Josephson array at offset charge 1/2 on the body-centred cubic lattice: moment bootstrap

On the infinite body-centred cubic lattice, each site has a phase θ and an integer charge n = −i∂/∂θ. A site has 8 neighbours. With ν = n − 1/2 and θ_ij = θ_i − θ_j,
H = ½ Σ ν_i² + (1/16) Σ_⟨ij⟩ ν_i ν_j − 0.05 Σ_⟨ij⟩ cos θ_ij.
Bound the ground-state energy per site, e.

Bounds and proved ranges are rounded outwards (lower ends down, upper ends up). Gaps come from the rounded bounds.

A first lower bound is an uncertainty relation. Let C + iS = 0.05 Σ_j exp i(θ − θ_j) around a site, so that C² + S² ≤ 0.16. For A = ν − i(5/4)S, A†A ≥ 0 reads ν² ≥ (5/4)C − (25/16)S². Using 2ν_i ν_j ≥ −ν_i² − ν_j², a site's energy is at least ¼ν² − ½C ≥ (25/64)C² − (3/16)C − 1/16, so e ≥ −0.085. Using instead ν² ≥ 1/4 and C ≤ 0.4 gives −0.1375.

Trial states give the upper bounds 0.0617 from a mean-field product with ⟨n⟩ = 0.08 to 0.92 and |⟨exp iθ⟩| = 0.37; 0.0598 from a product of clusters of 4 sites.

The bootstrap works with the moments of a large periodic lattice's ground state, which stays a ground state when averaged over the space group, complex conjugation, the global phase and (θ, ν) → (−θ, −ν). Let 1 be a neighbour of site 0, and average over the choices. Products are Weyl-ordered. Then
e = ½⟨ν²⟩ + ¼⟨ν₀ν₁⟩ − 0.2⟨cos(θ₀ − θ₁)⟩.
Minimizing this under constraints that the ground state obeys gives a lower bound. For any operators O, the matrix ⟨O†O′⟩ is positive (positivity), and ⟨[H, O]⟩ = 0 (stationarity). As no O can lower the energy, the matrix G(O, O′) = ½⟨O†[H, O′] + O′†[H, O]⟩ is positive too (stability). For example,
G(ν, ν) = 0.2⟨cos(θ₀ − θ₁)⟩
G(exp(iθ), exp(iθ)) = 1/2

The first rung is positivity for the operators 1, ν₀, and ν_j and exp ±iθ_0j for the 8 neighbours j of site 0. Later rungs add stationarity and stability, which grow with the moments in use, and these groups of operators (not counting any that the first rung has):
phases (9 operators): exp iθ within one step
two-step (108 operators): exp iθ_ik for two-step paths ijk that contain site 0
doubles (16 operators): exp 2iθ_ij on bonds at site 0
kicks (50 operators): exp iθ_i times 1, ν_i, ν_j or exp iθ_ij on the same bonds
currents (32 operators): ν_i exp ±iθ_ij there
integers: ⟨O†N(N − 1)O′⟩ is positive for phase factors O, as N = n₀ or n₀ + n_j is a whole number
Each dual certificate is checked in interval arithmetic. Its residual is controlled by a priori bounds from ⟨ν²⟩ ≤ 1.6, which holds because e is at most the energy of n = 0.

Each row keeps the earlier constraints. Where there was a choice, the first column shows the gap that each candidate would leave, and the best was taken. Gaps to 0.0598 are relative to the best trial state's gain over the state n = 0, which is 3/16 − 0.0598 = 0.1277.
gap if added | added | moments | largest matrix | e ≥ | gap | seconds (other candidates excluded)
– | first rung | 13 | 26 | −0.0410 | 79% | 0.02
phases 79%, two-step 65%, doubles 67%, kicks 58%, currents 58%, integers 51%, stationarity 79%, stability 79% | integers | 71 | 26 | −0.0058 | 51% | 0.02
phases 51%, two-step 42%, doubles 39%, kicks 36%, currents 38%, stationarity 51%, stability 51% | kicks | 87 | 50 | 0.0141 | 36% | 0.05
phases 36%, two-step 32%, doubles 36%, currents 35%, stationarity 36%, stability 36% | two-step | 493 | 134 | 0.0186 | 32% | 0.8
phases 32%, doubles 32%, currents 28%, stationarity 32%, stability 32% | currents | 496 | 166 | 0.0237 | 28% | 1
phases 28%, doubles 28%, stationarity 28%, stability 28% | stationarity | 496 | 166 | 0.0239 | 28% | 1
phases 28%, doubles 28%, stability 28% | doubles | 525 | 182 | 0.0240 | 28% | 1
phases 28%, stability 28% | phases | 525 | 182 | 0.0240 | 28% | 1
– | stability | 1253 | 182 | 0.0240 | 28% | 13
The last rung has 29 stationarity equations. Its gap is 54% without integers, 33% without two-step, 32% without currents and still 28% without any one of stationarity, doubles, kicks, phases or stability.

Some optimal moments of the first and last rungs follow. They are uncertified, and quantities at an optimum use their unrounded values. Extremizing a moment on the last rung, with the energy held below the best trial state's, proves a range for it. A dash marks a first-rung moment that isn't in e, or a range that wasn't calculated.
moment | first rung | last rung | proved range
⟨ν²⟩ | 0.07 | 0.26 | 0.24 to 0.43
⟨cos(θ₀ − θ₁)⟩ | 0.36 | 0.36 | 0.01 to 0.50
⟨ν₀ν₁⟩ | −0.01 | −0.14 | −0.32 to 0.02
⟨cos(2θ₀ − 2θ₁)⟩ | – | 0.015 | –
In all, 0.0240 ≤ e ≤ 0.0598.

With integers, kicks, two-step, currents and stationarity added, at other Josephson couplings:
factor | e ≥ | trial state's e | ⟨ν²⟩
1/4 | 0.0607 | 0.0624 | 0.2499 to 0.2565
1/2 | 0.0535 | 0.0621 | 0.249 to 0.286
2 | −0.063 | −0.021 | 0.25 to 0.54
4 | −0.287 | −0.239 | 0.36 to 0.76